Raising a lower bound a few Pauli strings at a time: two C–C π bonds and one lone pair of fluoroacetylene with its C1–C2 bond stretched to 1.40 Å

Fluoroacetylene (C₂HF, SMILES C#CF, with its heavy atoms numbered from the left), with its C1–C2 bond stretched from 1.19 to 1.40 Å. It lies along z. We keep 6 electrons in 5 localized RHF/cc-pVDZ orbitals, and freeze the other 16. Filled in the mean field: 1 = px(F), 2 = πx(C1–C2), 3 = πy(C1–C2). Empty: 4 = πx*(C1–C2), 5 = πy*(C1–C2).

We keep only the states in which each of the orbital pairs (2, 4) and (3, 5) holds one up and one down electron. Orbital 1 stays full. Each electron is then a qubit, which is 0 in the first orbital of its pair and 1 in the second. Qubits 1 and 2 are the pairs' up electrons, and 3 and 4 their down electrons. Leaving out states can only raise the energy, so a lower bound for these qubits is not one for the whole active space. In Pauli strings, with rounded coefficients in millihartree and without its constant or any very small terms, H is defined as the average of this sum and its image under the exchange of qubits 1 ↔ 3 and 2 ↔ 4:
−40 X1 − 322 Z1 − 40 X2 − 322 Z2 + 194 X1X2 + 12 X1Z2 − 3 Y1Y2 + 12 Z1X2 + 4 Z1Z2 + 139 X1X3 + 15 X1Z3 + 7 Z1Z3 + 224 X1X4 + 13 X1Z4 + 13 Z1X4 + 9 Z1Z4 + 139 X2X4 + 15 X2Z4 + 7 Z2Z4

E₀ is the lowest eigenvalue of this H. Its energy is linear in the moments, the expectation values of Pauli strings. As H is real, we can take the state to be real, so that strings with an odd number of Y's have moment zero. We also average the state over the exchange, so that a string and its image have the same moment. Minimizing ⟨H⟩ over all values of the moments that meet a chosen set of necessary conditions is a semidefinite program, and gives a lower bound (the moment or sum-of-squares hierarchy, or bootstrap).

The conditions that we impose are:
- Box bounds: every moment is within ±1.
- The square O†O has ⟨O†O⟩ ≥ 0 for every real combination O of the operators in a chosen basis, so that their moment matrix ⟨A†B⟩ is positive semidefinite. The basis can hold 1 and any string on one or two qubits, times i if it has an odd number of Y's. Products follow from X² = Y² = Z² = 1, XY = iZ, YZ = iX and ZX = iY. A moment enters the program when it first appears in H or in a condition, so a larger basis can bring new unknowns. So we test a candidate on the known part of its matrix, leaving out the operators whose products with it are new moments.

This H is small enough to diagonalize, so we do that first. To make a trial state, we take the main kets of the exact lowest state, and optimize and round their amplitudes. This trial state, which we don't normalize, gives an upper bound. Its kets give the qubits in order, with Z = 1 on 0 and Z = −1 on 1.
ψ = 200|0000⟩ − 33|1010⟩ − 33|0101⟩ − 21|0110⟩ − 21|1001⟩ + 12|1111⟩ − 11|1100⟩ − 11|0011⟩ − |1110⟩ − |1101⟩ − |1011⟩ − |0111⟩
Its energy is U ≈ −697.177, and its correlation energy, counted from its first ket, is 80. By the gap we mean U minus the lower bound, and by a gain or loss a rise or fall of the lower bound. We also use E₀ to judge our progress and decide when to stop.

We start with these operators in the basis:
Basis: 1, X1, Z1, X2, Z2, X3, Z3, X4, Z4
The bound is then −928.2.

At each step we look for single operators or small groups that would rule out the current minimizer, and shortlist them, mainly by cheap estimates that use ψ. We try each candidate by solving again, and keep the one that raises the bound most per operator. Those that we show or work through are picked afterwards: the winner, and a sample that favours large gains and violations. Choices are made before rounding, and ties or very near ties are broken arbitrarily. Gains, losses and computed bounds follow from the rounded gaps, so a very small gain or loss shows as zero. Moments, matrix entries, weights and other diagnostics are each rounded from unrounded values, so they can disagree in the last digits, or show as zero when small. Numbers are computed in floating point unless they are called proved. Proved bounds are rounded outwards, and the windows between them come from the printed numbers, as do percentages. By the minimizer we mean the optimal moments, taken near their analytic centre if they aren't unique.

The dual solution is a certificate: it writes ⟨H⟩ as the bound plus nonnegative terms, such as weighted squares. A term's slack is its value in ψ, so the slacks add up to the gap and show where the bound, or ψ, falls short. In a tight certificate, an operator's square can therefore have a large weight only if the operator nearly annihilates ψ. A certificate's split into squares isn't unique, so squares that we quote in different places can come from different splits. If a square averages to −v at the minimizer, forcing it up to zero should raise the bound by about kv²/2, where k is its stiffness. A new operator often gains more than that, since it allows other squares too. One extra solve gives the stiffness of every square: 1/k = gᵀ(∇²Φ)⁻¹g, where g is the gradient of that average with respect to the independent moments, and Φ = −μ Σ log det is the interior-point solver's barrier, summed over the blocks and scalar inequalities, at the central path's point with μ = gap/200. These estimates can be a poor guide, so we leave them out of a step's table, or its set of worked examples, if that has an estimate far above the gap.

Step 1. The gap is 231.0. We try 50 candidates, and show 13.
Terms with most slack, taking at most one from each block: the square of X1 + X2 + X3 + X4 + … with weight 63 has 122.
(a) The minimizer has ⟨X1X2⟩ = 1 (−0.04 in ψ; coefficient 194 in ⟨H⟩, counting every term with this moment), ⟨Y1Y2⟩ = 1 (0.17 in ψ; coefficient −3 in ⟨H⟩) and ⟨Z1Z2⟩ = 1. For O = Z1 − Z2 − iY1X2,
⟨O†O⟩ = 3 − 2⟨Z1Z2⟩ − 2⟨X1X2⟩ − 2⟨Y1Y2⟩ = 3.00 − 2.00 − 2.00 − 2.00 = −3.00, against 1.0 in ψ.
Adding iY1X2 would give the enlarged matrix the lowest eigenvalue −1.0, whose eigenvector's square has stiffness 26, which suggests a gain of 13. It gains 31.5.
(b) The minimizer has ⟨Z1⟩ = 1.00. For O = X1 + 0.7 iY1 − 0.7 X2,
⟨O†O⟩ = 1.98 − 1.4⟨Z1⟩ − 1.4⟨X1X2⟩ = 1.98 − 1.40 − 1.40 = −0.82, against 0.76 in ψ.
Adding iY1 would give eigenvalue −0.51 and stiffness 1100, so we expect 143. It gains 132.4.
Gains from other candidates: iY1 and iY2 → 222.5; iY3 → 132.4; iY3 and iY4 → 222.5; iY4 → 132.4; iY1Z2 and iZ1Y2 → 104.6; iX1Y3 → 63.1; Z1X3 → 63.1; X1X4 → 29.2; iY1Z4 → 59.1; Z2X4 → 63.1; iY3X4 → 31.5.
We keep iY1. To see why iY1 and X1 go together, note that iY1|0000⟩ = −X1|0000⟩. So this ket of ψ is annihilated by iY1 + X1. Its square averages to 0.17 in ψ, against 1.0 for iY1 alone. The new certificate has iY1 in the square of X1 + 0.87 iY1 + 0.53 X4 + 0.42 X3 + …, with weight 164.

In tables, O combines the new operators, and perhaps some already in the basis, so that its square has a negative average at the minimizer.

Step 2. The gap is 98.6. We try 50 candidates, and show 9.
The off-diagonal moments that lower the minimizer's energy most, relative to ψ, are ⟨X2X4⟩ = −1.00 (−0.30 in ψ; coefficient 139 in ⟨H⟩), ⟨X1X4⟩ = −0.28 (−0.17 in ψ; coefficient 224 in ⟨H⟩) and ⟨X1X3⟩ = −0.47 (−0.30 in ψ; coefficient 139 in ⟨H⟩).
The minimizer has ⟨X2X4⟩ = −1.00 (−0.30 in ψ; coefficient 139 in ⟨H⟩) and ⟨Z2⟩ = 1.00. For O = X4 + 0.7 X2 + 0.7 iY4,
⟨O†O⟩ = 1.98 + 1.4⟨X2X4⟩ − 1.4⟨Z2⟩ = 1.98 − 1.40 − 1.40 = −0.82, against 0.27 in ψ.
Adding iY4 would bring in the new moment ⟨Y1Y4⟩. It gains 87.7.
Other candidates:
add | O | ⟨O†O⟩ | in ψ | gain
iY2 | iY2 − 0.7 iY1 + 0.7 X2 | −0.82 | 0.46 | 90.1
X1X2 | Z2 + 0.3 X1X2 − 1 | −0.075 | 0.28 | 3.1
iZ1Y2 | iZ1Y2 − 0.8 X1 + 0.7 X2 | −1.0 | 0.70 | 31.7
X2X4 | Z2 − X2X4 − 1.4 | −1.6 | 0.55 | 66.4
iY2X4 | Z2 + 0.7 iY2X4 − 0.7 | −0.82 | 0.27 | 65.8
Y2Y4, Z2Z4 | Z2Z4 − 0.7 Z2 − 0.7 Y2Y4 | −0.82 | 0.27 | 66.4
iZ2Y4 | X4 + iZ2Y4 + 0.3 X1 | −0.074 | 0.091 | 2.0
Z2Z4 | X2 + Z2 + X4 − Z2Z4 | −0.076 | 1.6 | 0.1
We keep iY2. Note that iY2|0000⟩ = −X2|0000⟩. So this ket of ψ is annihilated by iY2 + X2. Its square averages to 0.17 in ψ, against 1.0 for iY2 alone. The new certificate has iY2 in the square of X2 + 0.9 iY2 + 0.39 X4 + 0.28 X3 + …, with weight 156.

Step 3. The gap is 8.50. We try 39 candidates, and show 7.
(a) The minimizer has ⟨Z1Z2⟩ = 1 (0.86 in ψ), ⟨X1X2⟩ = −0.03 and ⟨Y1Y2⟩ = 0.21. For O = X1 − X2 + iY1Z2 − iZ1Y2,
⟨O†O⟩ = 4 − 4⟨X1X2⟩ − 4⟨Z1Z2⟩ − 4⟨Y1Y2⟩ = 4.00 + 0.12 − 4.00 − 0.84 = −0.72, against 0.053 in ψ.
Adding iY1Z2 and iZ1Y2 would give eigenvalue −0.18 and stiffness 220, so we expect 3.6. They gain 3.23, and separately they gain 1.61 and 1.61.
(b) The minimizer has ⟨Z1Z2⟩ = 1 (0.86 in ψ) and ⟨X2X4⟩ = −0.34. For O = Z2 − 0.9 Z1 + 0.3 iY2X4,
⟨O†O⟩ = 1.9 − 1.8⟨Z1Z2⟩ + 0.6⟨X2X4⟩ = 1.900 − 1.800 − 0.204 = −0.104, against 0.17 in ψ.
Adding iY2X4 would bring in the new moments ⟨Y2Y4⟩ and ⟨Y1Y2X4⟩, and give eigenvalue −0.062 and stiffness 300, so we expect 0.58. It gains 0.34.
Gains from other candidates: Z1Z3 → 1.28; X2X4 → 1.35; X2Z4 → 1.53; iY2Z4 → 0.19; Z2Z4 → 1.28.
We keep iY1Z2 and iZ1Y2.

Step 4. The gap is 5.27. We try 24 candidates, and show 10.
Off the diagonal, the energy is lowered most by ⟨X1X4⟩ = −0.193 (−0.171 in ψ; coefficient 224 in ⟨H⟩), ⟨X1X3⟩ = −0.334 (−0.301 in ψ; coefficient 139 in ⟨H⟩) and ⟨X2X4⟩ = −0.334 (−0.301 in ψ; coefficient 139 in ⟨H⟩).
The minimizer has ⟨Z2Z4⟩ = 0.64 (0.95 in ψ) and ⟨Z2⟩ = 0.91. For O = X2 + iY2 − X2Z4 − iY2Z4,
⟨O†O⟩ = 4 − 8⟨Z2⟩ + 4⟨Z2Z4⟩ = 4.00 − 7.28 + 2.56 = −0.72, against 0.45 in ψ.
Adding X2Z4 and iY2Z4 would bring in 7 new moments, and give eigenvalue −0.17 and stiffness 380, so we expect 5.5, except that a gain can't exceed the gap. They gain 1.82, and separately they gain 0.86 and 0.24.
Other candidates:
add | lowest eigenvector of the enlarged matrix | eigenvalue −v | eigenvector's square in ψ | k | kv²/2 | gain
iY3, Z1X3 | 0.8 X3 + 0.4 iY3 − 0.4 Z1X3 + 0.2 X1 + … | −0.066 | 0.036 | 1700 | 3.7 | 1.03
iY4, Z2X4 | 0.8 X4 + 0.4 iY4 − 0.4 Z2X4 + 0.2 X2 + … | −0.066 | 0.036 | 1700 | 3.7 | 1.03
X1X3 | 0.4 Z1 + 0.4 Z3 − 0.2 X1X3 − 0.8 + … | −0.066 | 0.036 | 1700 | 3.7 | 0.79
X1Z3 | 0.8 X1 + 0.4 iY1 − 0.4 X1Z3 + 0.2 X3 + … | −0.071 | 0.031 | 1700 | 4.3 | 0.86
Z1Z3 | 0.5 Z1 + 0.5 Z3 − 0.5 Z1Z3 − 0.5 | −0.17 | 0.11 | 380 | 5.5 | 0.68
iY2Z3 | 0.5 iZ1Y2 + 0.4 X2 − 0.4 iY2 + 0.4 iY2Z3 + … | −0.032 | 0.059 | 1400 | 0.72 | 0.24
X2X4 | 0.4 Z2 + 0.4 Z4 − 0.2 X2X4 − 0.8 + … | −0.066 | 0.036 | 1700 | 3.7 | 0.79
X2Z4 | 0.8 X2 + 0.4 iY2 − 0.4 X2Z4 + 0.2 X4 + … | −0.071 | 0.031 | 1700 | 4.3 | 0.86
Z2Z4 | 0.5 Z2 + 0.5 Z4 − 0.5 Z2Z4 − 0.5 | −0.17 | 0.11 | 380 | 5.5 | 0.68
We keep X2Z4 and iY2Z4. Note that X2Z4|0000⟩ = X2|0000⟩. So this ket of ψ is annihilated by X2Z4 − X2. Its square averages to 0.17 in ψ, against 1.0 for X2Z4 alone. The new certificate has X2Z4 in the square of X2 + 0.66 iY2 − 0.59 X2Z4 + 0.35 X4 + …, with weight 24.

Step 5. The gap is 3.45. We try 39 candidates, and show 11.
Terms with most slack: the square of X1 + 0.77 iY1 + 0.71 iY2 − 1.32 + … with weight 8.0 has 1.9.
The minimizer has ⟨Z1Z3⟩ = 0.64 (0.95 in ψ), ⟨Z1⟩ = 0.906 and ⟨X1X3⟩ = −0.33. For O = X1 + 0.5 iY1 − 0.5 X1Z3 + 0.3 X3,
⟨O†O⟩ = 1.59 − 2⟨Z1⟩ + 0.6⟨X1X3⟩ + 0.5⟨Z1Z3⟩ = 1.590 − 1.812 − 0.198 + 0.320 = −0.100, against 0.049 in ψ.
Adding X1Z3 would bring in 7 new moments, and give eigenvalue −0.069 and stiffness 2200, so we expect 5.2, except that a gain can't exceed the gap. It gains 1.34.
Gains from other candidates: iY4 → 0.95; iX1Y2 → 0.10; iX1Y2 and iY1X2 → 0.56; X1Z2 → 0.31; X1X3 → 1.22; Z1X3 and iZ1Y3 → 1.80; Z1Z3 → 1.10; Z1X4 and Z3X4 → 0.75; iX2Y3 → 0.13; iX3Y4 → 0.09.
We keep X1Z3. The new certificate has X1Z3 in the square of X1 + 0.56 iY1 − 0.43 X1Z3 + 0.3 X3 + …, with weight 14.

Step 6. The gap is 2.111. We try 42 candidates, and show 8.
add | eigenvector | −v | in ψ | k | kv²/2 | gain
iY3 | 0.5 iY3 + 0.5 X3 + 0.4 X2Z4 + 0.4 X1Z3 + … | −0.076 | 0.024 | 1300 | 3.8 | 0.746
iY4 | 0.5 X4 + 0.5 iY4 + 0.4 X2Z4 + 0.4 X1Z3 + … | −0.18 | 0.017 | 83 | 1.3 | 1.153
Z1X3 | 0.7 X2 + 0.6 Z1X3 − 0.3 X3 + 0.3 iY2 + … | −0.13 | 0.036 | 77 | 0.65 | 0.318
X2X3 | 0.5 Z1 − 0.5 Z2 + 0.4 Z4 + 0.4 X2X3 + … | −0.057 | 0.088 | 140 | 0.23 | 0.167
iY2Z3 | 0.5 iY1 + 0.5 X2 − 0.4 iY1Z2 − 0.2 iY2Z3 + … | −0.0064 | 0.012 | 710 | 0.015 | 0.071
Z2X3 | 0.5 Z2X3 + 0.5 iZ1Y2 − 0.4 X3 + 0.3 X2 + … | −0.14 | 0.067 | 160 | 1.6 | 0.969
Z3X4 | 0.6 X1 + 0.5 Z3X4 − 0.4 X4 − 0.4 X1Z3 + … | −0.20 | 0.049 | 44 | 0.88 | 0.297
iZ3Y4 | 0.6 X1Z3 + 0.5 X4 + 0.4 iZ3Y4 − 0.4 X1 + … | −0.090 | 0.053 | 110 | 0.45 | 0.175
We keep iY4. Note that iY4|0000⟩ = −X4|0000⟩. So this ket of ψ is annihilated by iY4 + X4. Its square averages to 0.17 in ψ, against 1.0 for iY4 alone. The new certificate has iY4 in the square of X4 + 0.79 iY4 + 0.42 iY2 + 0.37 X2 + …, with weight 115.

Step 7. The gap is 0.958. We try 50 candidates, and show 8.
Terms with most slack: the square of X1 + 0.82 iY1 + 0.37 X3 + 0.31 X4 + … with weight 155 has 0.49.
The minimizer has ⟨Y1Y2Z3⟩ = 0.262 (0.10 in ψ; coefficient 0 in ⟨H⟩), ⟨Z1⟩ = 0.915, ⟨X1X2⟩ = −0.038 and ⟨Z1Z4⟩ = 0.886. For O = iY3 + 0.9 X3 − 0.9 iZ1Y4 − 0.7 X4,
⟨O†O⟩ = 3.11 − 1.8⟨Z1⟩ − 1.8⟨Y1Y2Z3⟩ − 1.26⟨X1X2⟩ − 1.26⟨Z1Z4⟩ = 3.110 − 1.647 − 0.472 + 0.048 − 1.116 = −0.077, against 0.22 in ψ.
Adding iY3 and iZ1Y4 would bring in 4 new moments, and give eigenvalue −0.074 and stiffness 380, so we expect 1.0, except that a gain can't exceed the gap. They gain 0.771, and separately they gain 0.157 and 0.280.
Gains from other candidates: Z1Z2 → 0.015; Z1X3 → 0.224; iZ1Y3 → 0.375; Z1X4 → 0.190; iY2Z3 → 0.242; Y3Y4 → 0.008; iY3Z4 → 0.166.
We keep iY3 and iZ1Y4. Note that iY3|0000⟩ = −X3|0000⟩. So this ket of ψ is annihilated by iY3 + X3. Its square averages to 0.17 in ψ, against 1.0 for iY3 alone. The new certificate has iY3 in the square of X4 + 0.81 iY2 − 0.59 iY2Z4 − 0.45 iY3 − 0.29 X3 + …, with weight 33.

With 10 operators added, the bound is −697.364 and the gap is 0.187. We stop here, because little is left to gain in this way.

Putting every allowed operator into the basis would leave a gap of 0.061.

The sum-of-squares certificate for the conditions that we chose, rounded to rational numbers and verified in exact arithmetic, proves E₀ ≥ −697.364. These are some of its main squares:
weight | operator | slack
183 | X1 + 0.75 iY1 + 0.47 X4 + 0.39 X3 + … | 0.095
99 | X4 + 0.77 iY4 − 0.41 iY2Z4 + 0.35 X2 + … | 0.056
15 | iY2 − 0.48 iY3 − 0.38 iY4 + 0.35 X2 + … | 0.004
8.7 | X2 − 0.66 iY1Z2 + 0.66 iY2Z4 + 0.6 iY1 + … | 0.018
4.4 | iY2Z4 − 0.86 iY1 + 0.77 X2Z4 + 0.7 iY4 + … | 0.011
0.54 | X1Z3 + 0.91 X3 + 0.89 iY3 + 0.55 iY1 + … | 0.003

With the trial state, we have proved −697.364 ≤ E₀ ≤ −697.176, a window of 0.188, or 0.24% of ψ's correlation energy. Our earlier diagonalization gave E₀ ≈ −697.238, so the lower bound is off by 0.126 and the upper by 0.062.